Confining the equilibrium size of ¹Σg⁺ in two electrons on four charges 1/3 (line with spacings R, 2R/3 and R)

Two electrons move in the continuum around fixed point charges: X(1), X(2), X(3) and X(4) lie on a line in that order, with spacings R, 2R/3 and R. In atomic units Ĥ = h₁ + h₂ + 1/r₁₂ + C/R, with h = −∇²/2 − (1/3)/r_X(1) − (1/3)/r_X(2) − (1/3)/r_X(3) − (1/3)/r_X(4). Here C/R is the centres' exact repulsion, so C is (1/9)/0.667 + 2·(1/9)/1 + 2·(1/9)/1.667 + (1/9)/2.667 ≈ 0.564. The point group is D∞h, of whose rotations about the z axis only multiples of 45° are used to sort the states. E(R) is the lowest level in ¹Σg⁺ (totally symmetric). Where is its minimum, with the shape held fixed?

Bounds are rounded outwards (lower ones down, upper ones up), C is rounded down in the bound for small R, and each chord's constant term comes from its rounded slope. Gaps and percentages come from the printed numbers, and the gaps are rounded up.

At each size, h is replaced by certified lower bounds on its levels, and 1/r₁₂ by the smaller (Q r₁₂ Q)⁻¹ on a set Q of orbital pairs. That is Bazley's lower bound on E, and it also gives a ρ below the next level. A normalized ψ of K correlated Gaussians gives the upper bound λ, with residual r = (Ĥ − λ)ψ. For a shift c that makes Ĥ + c positive, (Ĥ − E)(Ĥ − ρ)/(Ĥ + c) ≥ 0. This weighted form of Temple's inequality puts E within the gap μ(ρ + c)/(ρ − λ) of λ, for a certified μ ≥ ⟨r|(Ĥ + c)⁻¹|r⟩, rounded up far enough to cover the rounding of λ. An uncertified scan with a small basis locates the well and guides the choice of sizes. At R = 2.12, where ρ = −0.202 and c = 1.015:

K | λ | weighted gap
8 | −0.2649 | 0.00330·0.813/0.0629 ≤ 0.0427
16 | −0.26616 | 0.000610·0.813/0.06416 ≤ 0.00773
32 | −0.26636 | 0.000115·0.813/0.06436 ≤ 0.00146
64 | −0.266402 | 1.13×10⁻⁵·0.813/0.064402 ≤ 0.000143
128 | −0.2664059 | 9.50×10⁻⁷·0.813/0.0644059 ≤ 0.0000120
256 | −0.26640619 | 1.30×10⁻⁷·0.813/0.06440619 ≤ 0.00000165

The well's lowest upper bound is U = −0.26640619, at R = 2.12. Other sizes, each with its own c, can do with fewer Gaussians where they lie well above that:

R | Bazley | ρ | K | λ | weighted gap | best lower bound L | seconds
1 | −0.1835 | −0.076 | 8 | −0.1745 | 0.00289·1.391/0.0985 ≤ 0.0409 | −0.1835 | 22
1.7 | −0.2655 | −0.187 | 64 | −0.260610 | 8.33×10⁻⁶·1.072/0.073610 ≤ 0.000122 | −0.260732 | 29
2 | −0.2700 | −0.200 | 128 | −0.2660305 | 9.60×10⁻⁷·0.839/0.0660305 ≤ 0.0000122 | −0.2660427 | 43
2.085 | −0.2702 | −0.201 | 256 | −0.26637386 | 1.17×10⁻⁷·0.809/0.06537386 ≤ 0.00000145 | −0.26637531 | 110
2.11 | −0.2702 | −0.201 | 256 | −0.26640291 | 1.09×10⁻⁷·0.812/0.06540291 ≤ 0.00000136 | −0.26640427 | 100
2.12 | −0.2702 | −0.202 | 256 | −0.26640619 | 1.30×10⁻⁷·0.813/0.06440619 ≤ 0.00000165 | −0.26640784 | 100
2.133 | −0.2703 | −0.202 | 256 | −0.26640359 | 1.32×10⁻⁷·0.794/0.06440359 ≤ 0.00000163 | −0.26640522 | 100
2.155 | −0.2701 | −0.203 | 256 | −0.26638210 | 1.17×10⁻⁷·0.796/0.06338210 ≤ 0.00000147 | −0.26638357 | 99
2.24 | −0.2696 | −0.204 | 128 | −0.2661140 | 9.34×10⁻⁷·0.785/0.0621140 ≤ 0.0000119 | −0.2661259 | 46
2.55 | −0.2661 | −0.207 | 64 | −0.263287 | 1.26×10⁻⁵·0.712/0.056287 ≤ 0.000160 | −0.263447 | 30
4 | −0.2395 | −0.228 | 8 | −0.2367 | 0.00335·0.532/0.0087 ≤ 0.2049 | −0.2395 | 64
8.5 | −0.1817 | −0.165 | 8 | −0.1793 | 0.00353·0.359/0.0143 ≤ 0.0887 | −0.1817 | 21
18 | −0.1417 | −0.133 | 8 | −0.1403 | 0.00162·0.346/0.0073 ≤ 0.0768 | −0.1417 | 42

Scaling lengths by R turns R²Ĥ into a kinetic energy plus R times a fixed potential, so R²E is concave and lies above its chords. Between sizes a and b, R²(E − U) is therefore at least its own chord less |U|(R − a)(b − R). Give each size with L > U the reach w = R√((L − U)/|U|), rounded down. By Cauchy–Schwarz, E stays above U between two sizes whose reaches add up to more than the step between them:

R | L − U | w | w + next w, against the step
1 | 0.08290619 | 0.557 | 0.805 > 0.7
1.7 | 0.00567419 | 0.248 | 0.3218 > 0.3
2 | 0.00036349 | 0.0738 | 0.0962 > 0.085
2.085 | 0.00003088 | 0.0224 | 0.02806 > 0.025
2.11 | 0.00000192 | 0.00566 | —
2.12 | −0.00000165 | no reach | —
2.133 | 0.00000097 | 0.00407 | 0.02387 > 0.022
2.155 | 0.00002262 | 0.0198 | 0.0924 > 0.085
2.24 | 0.00028029 | 0.0726 | 0.3406 > 0.31
2.55 | 0.00295919 | 0.268 | 1.538 > 1.45
4 | 0.02690619 | 1.27 | 6.06 > 4.5
8.5 | 0.08470619 | 4.79 | 17.09 > 9.5
18 | 0.12470619 | 12.3 | —

For small R, uniting the centres and dropping the electrons' repulsion (1s², charge 4/3) gives E ≥ −16/9 + 0.5638/R, which is at least 0.10 up to R = 0.3. Its reach there is 0.351, and 0.908 > 0.7 joins it to R = 1. For large R, the lowest level of h is above −0.1176 at R = 18 and never falls on stretching (Lieb and Simon), so from there on E ≥ −0.2352 > U. Over all R, then, E is lowest between R = 2.11 and 2.133 (±0.54%). The chords there, rounded down to R²E ≥ 1.19506509 − 1.12849457R and 1.20274169 − 1.13211561R, keep E above −0.2664081 and −0.2664092, so that minimum is in [−0.2664092, −0.26640619]. The minimum is between 0.15529507 and 0.1552981 below separated centres with one 1s electron on a charge 1/3 and one 1s electron on another charge 1/3 (−1/18 − 1/18 = −1/9), a depth known to ±0.00098%. Other ways of breaking up, or of changing shape, may lie lower. Bazley's bounds alone first exceed U at R = 1.7 and 2.55, going outwards.